Ground-state bootstrap of coupled anharmonic modes

On the whole of ℝ², with ħ = 1, H = ½(p_x² + p_y²) + V and
  V = 0.5x⁴ − 2y² + y⁴ − 0.1x²y² + 0.25xy.
Bound the ground energy E₀ on both sides.

Bounds, including derived ones, are rounded outwards (lower ones down, upper ones up). Widths, growth factors and percentages come from the printed numbers, and keep two significant digits.

The ground state is invariant under (x, y) → (−x, −y). The partial derivatives of V are
  V_x = 2x³ − 0.2xy² + 0.25y
  V_y = −0.2x²y + 4y³ + 0.25x − 4y
Stationarity, ⟨[H, O]⟩ = 0, gives
  O = xp_x: ⟨p_x²⟩ = 2⟨x⁴⟩ − 0.2⟨x²y²⟩ + 0.25⟨xy⟩
  O = yp_y: ⟨p_y²⟩ = −0.2⟨x²y²⟩ + 4⟨y⁴⟩ + 0.25⟨xy⟩ − 4⟨y²⟩
  O = xp_y − yp_x: −2.2⟨x³y⟩ + 4.2⟨xy³⟩ + 0.25⟨x²⟩ − 4⟨xy⟩ − 0.25⟨y²⟩ = 0
So E₀ = ⟨ε⟩, with ε = 1.5x⁴ − 0.3x²y² + 3y⁴ + 0.5xy − 4y².

Every state has ⟨O†O⟩ ≥ 0, and the ground state also has ⟨O†[H, O]⟩ ≥ 0, as O cannot lower its energy. For O = ∂_x + W, with a polynomial W, these are ⟨P⟩ ≥ 0 and ⟨N⟩ ≥ 0, where
  P = xV_x + W² − W_x, N = ½V_xx − 2WV_x + 0.5|∇W|², and likewise in the other variables.

From below:
  O = ∂_x + 0.9x + 0.2y: P₁ = 2x⁴ − 0.2x²y² + 0.81x² + 0.61xy + 0.04y² − 0.9
  O = ∂_y + 0.2x + 0.5y: P₂ = −0.2x²y² + 4y⁴ + 0.04x² + 0.45xy − 3.75y² − 0.5
  ε − 0.5P₁ − 0.5P₂ = 0.5x⁴ − 0.1x²y² + y⁴ − 0.425x² − 0.03xy − 2.145y² + 0.7
This equals −0.65 + Σ vᵀGv, where the positive pivots of G's Gaussian elimination show that it is a sum of squares:
  v = (y², x², 1), G = [1, −0.05, −1.0775; −0.05, 0.5, −0.2275; −1.0775, −0.2275, 1.35], pivots ≈ 1.0, 0.50, 0.030
  v = (y, x), G = [0.01, −0.015; −0.015, 0.03], pivots ≈ 0.010, 0.0075
Hence E₀ ≥ −0.65.

From above:
  O = ∂_x + 2.1x + 0.1y: N₃ = −8.4x⁴ − 0.4x³y + 0.84x²y² + 0.04xy³ + 3x² − 1.05xy − 0.15y² + 2.21
  O = ∂_y + 0.1x + 2.3y: N₄ = 0.04x³y + 0.92x²y² − 0.8xy³ − 18.4y⁴ − 0.15x² − 0.35xy + 24.4y² + 0.65
  −ε − 0.24N₃ − 0.17N₄ = 0.516x⁴ + 0.0892x³y − 0.058x²y² + 0.1264xy³ + 0.128y⁴ − 0.6945x² − 0.1885xy − 0.112y² − 0.6409
This equals −0.98 + vᵀGv:
  v = (y², xy, x², 1), G = [0.128, 0.0632, −0.06, −0.056; 0.0632, 0.062, 0.0446, −0.09425; −0.06, 0.0446, 0.516, −0.34725; −0.056, −0.09425, −0.34725, 0.3391], pivots ≈ 0.13, 0.031, 0.31, 0.024
Hence E₀ ≤ 0.98.

Give weight 1 to x and y and weight 2 to each momentum. Both conditions, for all O up to a total weight, and stationarity, for products of two such O, form a semidefinite program in the moments. Its least and greatest ⟨H⟩ bound E₀, and its duals are checked exactly. The width between the bounds is relative to the zero-point energy, E₀ − min V ≈ 1.50.

constraints | free moments | lower | upper | width | seconds
⟨V⟩ with position moments only | 8 | −1.1249 | none | — | 0.02
weight 2, without ⟨O†[H, O]⟩ ≥ 0 | 7 | −0.59 | none | — | 0.03
weight 2 (8 operators) | 7 | −0.59 | 0.87 | 0.97 | 0.05
weight 3 (16 operators) | 15 | 0.331 | 0.62 | 0.19 | 0.08
weight 4 (30 operators) | 24 | 0.37118 | 0.454 | 0.055 | 0.2
weight 5 (50 operators) | 39 | 0.3716201 | 0.37222 | 4.0×10⁻⁴ | 0.7
weight 6 (80 operators) | 55 | 0.37162624 | 0.3716308 | 3.0×10⁻⁶ | 3
weight 7 (120 operators) | 79 | 0.37162639 | 0.37162643 | 2.7×10⁻⁸ | 8

Trial states give E₀ ≤ 0.3784 (Hartree product) and E₀ ≤ 0.37162640 (44 oscillator states a variable). The bootstrap's upper bound passes the first at weight 5.

With constraints left out at weight 5, each bound's distance from the opposite end of the best interval, [0.37162639, 0.37162640], grows by the factor in brackets:

restriction | lower | upper
no product of two momenta | 0.37095 (×110) | 0.465 (×160)
no O above weight 2 mixes variables | 0.37097 (×100) | 0.3779 (×11)
⟨O†O⟩ only without momenta | 0.3683 (×530) | 0.393 (×36)
⟨O†O⟩ only to weight 4 | 0.371567 (×9.4) | 0.388 (×28)
no O of weight 5 acts on x | 0.371560 (×11) | 0.3757 (×6.9)

The same constraints bound other means. The further columns are uncertified.

mean of | certified at weight 5 | a loose optimum at weight 2, without ⟨O†[H, O]⟩ ≥ 0 | Hartree product state
x² | [0.37493, 0.37496] | 0.57 | 0.37
y² | [0.59458, 0.59478] | 1.10 | 0.59
xy | [−0.05297, −0.05290] | −0.20 | 0 within 10⁻⁴
x⁴ | [0.37633, 0.37636] | 0.32 | 0.37
p_x² | [0.69382, 0.69385] | 0.47 | 0.69

The covariance of x and y is in [−0.05297, −0.05290], so they are anticorrelated. The variance of y is at least 0.594, so the dipole sum rule makes its polarizability at least 4 × 0.594² ≥ 1.411. A Gaussian with variances 0.35 and 0.44 gives E₀ ≤ 0.511, above the best upper bound by 9.3% of the zero-point energy.